A particle in a polyomino of 13 squares with two partitions

· A B ·
C D E F
G H I J
K L M ·

A to M are unit squares. Walls of zero thickness stand between C and G and between I and M. Bound the lowest eigenvalue λ of the continuum −∇² in the lettered region, with ψ = 0 on its walls. How is the kinetic energy shared between the directions?

Bounds, including the ranges in percent, are rounded outwards (lower ones down, upper ones up). Gaps and those ranges come from the printed bounds.

Enlarging the region lowers λ, so the enclosing 4×4 box gives λ ≥ π²(1/16 + 1/16) ≥ 1.233. Rounding it into a disc of the same area 13 also lowers it (Faber–Krahn), so λ ≥ 2.4048²π/13 ≥ 1.397. Along a wall-to-wall chord of length ℓ, the kinetic energy is at least π²/ℓ² per unit probability. Summed over the axis-parallel chords through a point, 1/ℓ² is 1/16 + 1/16 = 1/8 in D and H; 1/16 + 1/9 = 25/144 in E, I and L; 1/16 + 1/4 = 5/16 in A, F, G and J; 1/9 + 1/4 = 13/36 in B and K; 1/16 + 1 = 17/16 in C; 1/9 + 1 = 10/9 in M. So λ ≥ π²/8 ≥ 1.233.

The inscribed 2×3 rectangle ABDEHI gives λ ≤ 13π²/36 ≤ 3.565. A better trial state mixes the normalized ground states of four rectangles, each extended by zero: u₁ on ABDEHI (2×3, level 3.565), u₂ on DEFHIJ (3×2, level 3.565), u₃ on GHKL (2×2, level 4.935) and u₄ on CDEF (4×1, level 10.49). Where they overlap, (∫uᵢuⱼ, ∫∇uᵢ·∇uⱼ) is (0.656, 1.44) for u₁u₂; (0.0593, −0.353) for u₁u₃ and u₂u₃; (0.607, 1.05) for u₁u₄; (0.534, 1.65) for u₂u₄. These are rounded to the safe side, and ψ = 10u₁ + 9u₂ + 5u₃ + u₄ has ∫ψ² ≥ 358.099 and ∫|∇ψ|² ≤ 1021.96, so λ ≤ 2.854.

Hersch's method gives each shared edge its own number p, and adds p∫ψ² over that edge to the energy on one side and −p∫ψ² on the other, which changes nothing in total. Each square then separates into intervals with these Robin coefficients at their ends (∞ at walls), and λ is at least the lowest square's level. The table gives each interval's two coefficients and its ground state, with rounded constants and coordinates measured within the square, and adds up the exact levels, each rounded down.

square | x ends: ground state | y ends: ground state | level ≥
A | (∞, −0.2): sin(1.43x) | (−1, ∞): (1−y) | 2.050
B | (0.2, ∞): sin(1.69(1−x)) | (−1.2, ∞): sinh(0.790(1−y)) | 2.851 − 0.625 = 2.226
C | (∞, −2.8): sinh(2.78x) | (∞, ∞): sin(πy) | −7.720 + 9.869 = 2.149
D | (2.8, 0): cos(1.17(1−x)) | (0, 1): cos(0.860y) | 1.377 + 0.740 = 2.117
E | (0, 1.3): cos(0.943x) | (0.3, 1.2): cos(1.10y − 0.27) | 0.889 + 1.203 = 2.092
F | (−1.3, ∞): sinh(0.978(1−x)) | (0.4, ∞): sin(1.79(1−y)) | −0.956 + 3.206 = 2.250
G | (∞, −1.4): sinh(1.14x) | (0.6, ∞): sin(1.88(1−y)) | −1.301 + 3.533 = 2.232
H | (1.4, 0.3): cos(1.14x − 0.89) | (1, 0): cos(0.860(1−y)) | 1.306 + 0.740 = 2.046
I | (−0.3, 0.8): sin(0.472(1−x) + 0.53) | (∞, −0.3): sin(1.35y) | 0.222 + 1.829 = 2.051
J | (−0.8, ∞): sin(0.759(1−x)) | (∞, −0.4): sin(1.26y) | 0.576 + 1.598 = 2.174
K | (∞, −0.6): sin(1.05x) | (∞, −0.6): sin(1.05y) | 1.108 + 1.108 = 2.216
L | (0.6, 2.8): sin(1.47(1−x) + 0.48) | (∞, −1): y | 2.170
M | (−2.8, ∞): sinh(2.78(1−x)) | (∞, ∞): sin(πy) | −7.720 + 9.869 = 2.149

Hence λ ≥ 2.046, set by H. Subdividing tightens this. Each row below uses the optimal p on its grid for the lower bound, and Rayleigh–Ritz with piecewise biquadratic functions for the upper one. Graded parts grow as 1:3:5:… from both ends.

parts per side | numbers p | functions | lower | upper | gap/upper | time
1 | 16 | 33 | 2.107 | 2.454 | 14% | 10 ms
2 equal | 84 | 169 | 2.197 | 2.411 | 8.9% | 20 ms
4 equal | 376 | 753 | 2.275 | 2.389 | 4.8% | 50 ms
8 equal | 1584 | 3169 | 2.320 | 2.378 | 2.4% | 0.2 s
8 graded | 1584 | 3169 | 2.343 | 2.370 | 1.1% | 0.2 s
16 graded | 6496 | 12993 | 2.3597 | 2.3677 | 0.34% | 1.0 s

The certificate's 2.046 closes 67% of the gap between Faber–Krahn's 1.397 and the upper bound 2.3677.

Let T be the ground state's kinetic energy along the x axis. Multiplying that term by t is the same as dividing lengths along the axis by √t, and the new level is at most 2.3677 + (t − 1)T.

t | lower | upper | hence
0.25 | 1.3722 | 1.3785 | T ≤ 1.33
0.64 | 1.9360 | 1.9461 | T ≤ 1.20
0.81 | 2.141 | 2.153 | T ≤ 1.20
1.21 | 2.578 | 2.593 | T ≥ 1.00
1.44 | 2.810 | 2.827 | T ≥ 1.00
4 | 5.005 | 5.038 | T ≥ 0.879

With 2.3597 ≤ λ ≤ 2.3677, T is 42% to 51% of λ along x (the best trial state has 46.5%).